A local average in the two-species Widom–Rowlinson gas on the square-kagome lattice

The infinite square-kagome lattice has sites A to F in each cell (x,y). The bonds are A–B, A–C, A–D, A–F(0,−1), B–C(1,0), B–E, B–F(0,−1), C–D, C–E(−1,0), D–E, D–F, E–F and their translates, where a bare letter means cell 0. Each site is empty (0, with n = 0) or holds a particle a or b (n = 1). cᵢⱼ is 1 for two particles of different species and otherwise 0. The Boltzmann weight has a factor (1 − cᵢⱼ) for each bond. Bound ⟨nᵢ⟩ on site E, averaged over the lattice's symmetries, in any periodic Gibbs state.

Bounds are rounded outwards (lower ones down, upper ones up), and the gaps between them come from the printed numbers.

Averaging over lattice symmetries and permuting the species keeps a state Gibbs. In a Gibbs state any finite set of free sites has Boltzmann probabilities given its boundary (the Dobrushin–Lanford–Ruelle equations), but the boundary's distribution is unknown. So any quantity's average lies between its least and greatest conditional mean, and terms that average to zero by symmetry may be added to it first. The tables give these conditional means, with one boundary state for each distinct row of means, and in each ⟨X⟩ is the wanted average. Boundary states that break an exclusion, or leave the free sites no allowed state, cannot occur and are left out.

Let site 0 = A be free, with the boundary 1 = B, 2 = C, 3 = D, 4 = F(0,−1). Take X = n₀ and Y = (n₁ + n₃)/2. By symmetry ⟨X⟩ = ⟨Y⟩.
boundary | odds 0:a:b | X | Y | X − (X − Y) | X − (1/7)(X − Y)
0000 | 1:1:1 | 2/3 | 0 | 0 | 4/7
000a | 1:1:0 | 1/2 | 0 | 0 | 0.429
00a0 | 1:1:0 | 1/2 | 1/2 | 0.500 | 0.500
00ab | 1:0:0 | 0 | 1/2 | 0.500 | 0.071
0a0b | 1:0:0 | 0 | 0 | 0 | 0
a0a0 | 1:1:0 | 1/2 | 1 | 1.000 | 4/7
a0b0 | 1:0:0 | 0 | 1 | 1.000 | 0.143
X − (X − Y) is least at 0000, 000a and 0a0b, so ⟨X⟩ ≥ 0. X − (1/7)(X − Y) is greatest at 0000 and a0a0, so ⟨X⟩ ≤ 4/7.

Let sites 0 = A and 1 = C be free, with the boundary 2 = B, 3 = D, 4 = F(0,−1), 5 = B(−1,0), 6 = E(−1,0). Take X = n₀ and Y = n₃. By symmetry ⟨X⟩ = ⟨Y⟩.
boundary | odds 00:0a:0b:a0:aa:b0:bb | X | Y | X − (1/4)(X − Y) | X − (1/11)(X − Y)
00000 | 1:1:1:1:1:1:1 | 4/7 | 0 | 0.429 | 0.519
0000a | 1:1:0:1:1:1:0 | 3/5 | 0 | 0.450 | 6/11
00a00 | 1:1:1:1:1:0:0 | 2/5 | 0 | 0.300 | 0.364
00a0a | 1:1:0:1:1:0:0 | 1/2 | 0 | 0.375 | 0.455
00a0b | 1:0:1:1:0:0:0 | 1/3 | 0 | 1/4 | 0.303
0a000 | 1:1:0:1:1:0:0 | 1/2 | 1 | 0.625 | 6/11
0ab00 | 1:1:0:0:0:0:0 | 0 | 1 | 1/4 | 0.091
X − (1/4)(X − Y) is least at 00a0b and 0ab00, so ⟨X⟩ ≥ 1/4. X − (1/11)(X − Y) is greatest at 0000a and 0a000, so ⟨X⟩ ≤ 6/11.

Let sites 0 = A, 1 = B and 2 = D be free, with the boundary 3 = C, 4 = F(0,−1), 5 = C(1,0), 6 = E, 7 = F. Take X = n₀ and Y = (n₁ + n₂)/2. By symmetry ⟨X⟩ = ⟨Y⟩.
boundary | X | Y | X − (X − Y) | X − (1/3)(X − Y)
00000 | 8/17 | 10/17 | 0.588 | 0.510
0000a | 1/2 | 1/2 | 0.500 | 0.500
000a0 | 5/9 | 4/9 | 0.444 | 14/27
00a0b | 1/2 | 3/8 | 0.375 | 0.458
0a000 | 2/5 | 11/20 | 0.550 | 0.450
0a00b | 1/3 | 5/12 | 0.417 | 0.361
0a0b0 | 1/3 | 1/6 | 0.167 | 0.278
0ab00 | 2/5 | 3/10 | 0.300 | 0.367
0ab0a | 1/2 | 1/4 | 0.250 | 0.417
aa0b0 | 1/2 | 0 | 0 | 0.333
ab000 | 0 | 1/2 | 0.500 | 0.167
ab00b | 0 | 1/4 | 0.250 | 0.083
aba0b | 0 | 0 | 0 | 0
X − (X − Y) is least at aa0b0 and aba0b, so ⟨X⟩ ≥ 0. X − (1/3)(X − Y) is greatest at 000a0, so ⟨X⟩ ≤ 14/27.

Using every such identity gives a linear program for the boundary states' probabilities. Each row below adds one set of free sites, which replaces any that it contains. Gaps are relative to |⟨nᵢ⟩|, which is 0.449 at the last row's midpoint.
region added | unknowns | ⟨nᵢ⟩ ≥ | ⟨nᵢ⟩ ≤ | gap | time
each single site | 27 | 0.285 | 0.546 | 58% | 0.01 s
A, B | 48 | 0.314 | 0.508 | 43% | 0.01 s
A, C | 111 | 0.386 | 0.501 | 26% | 0.03 s
A, B, D | 120 | 0.387 | 0.497 | 24% | 0.03 s
B(−1,0), A, C | 167 | 0.388 | 0.497 | 24% | 0.03 s
A, B, D, E | 134 | 0.388 | 0.497 | 24% | 0.02 s
A, B, C, D, E | 176 | 0.423 | 0.478 | 12% | 0.06 s
A, B, D, E, A(1,0), C(1,0) | 284 | 0.430 | 0.467 | 8.2% | 0.4 s

In row 7, the range is [0.285, 0.514] from one region and its own symmetries alone, [0.383, 0.497] with identities between single sites and [0.423, 0.481] with those between pairs. With an added weight w^(nᵢ) for each site, row 7 gives [0.389, 0.428] at w = 4/5, [0.402, 0.447] at w = 7/8, [0.444, 0.510] at w = 8/7 and [0.458, 0.532] at w = 5/4.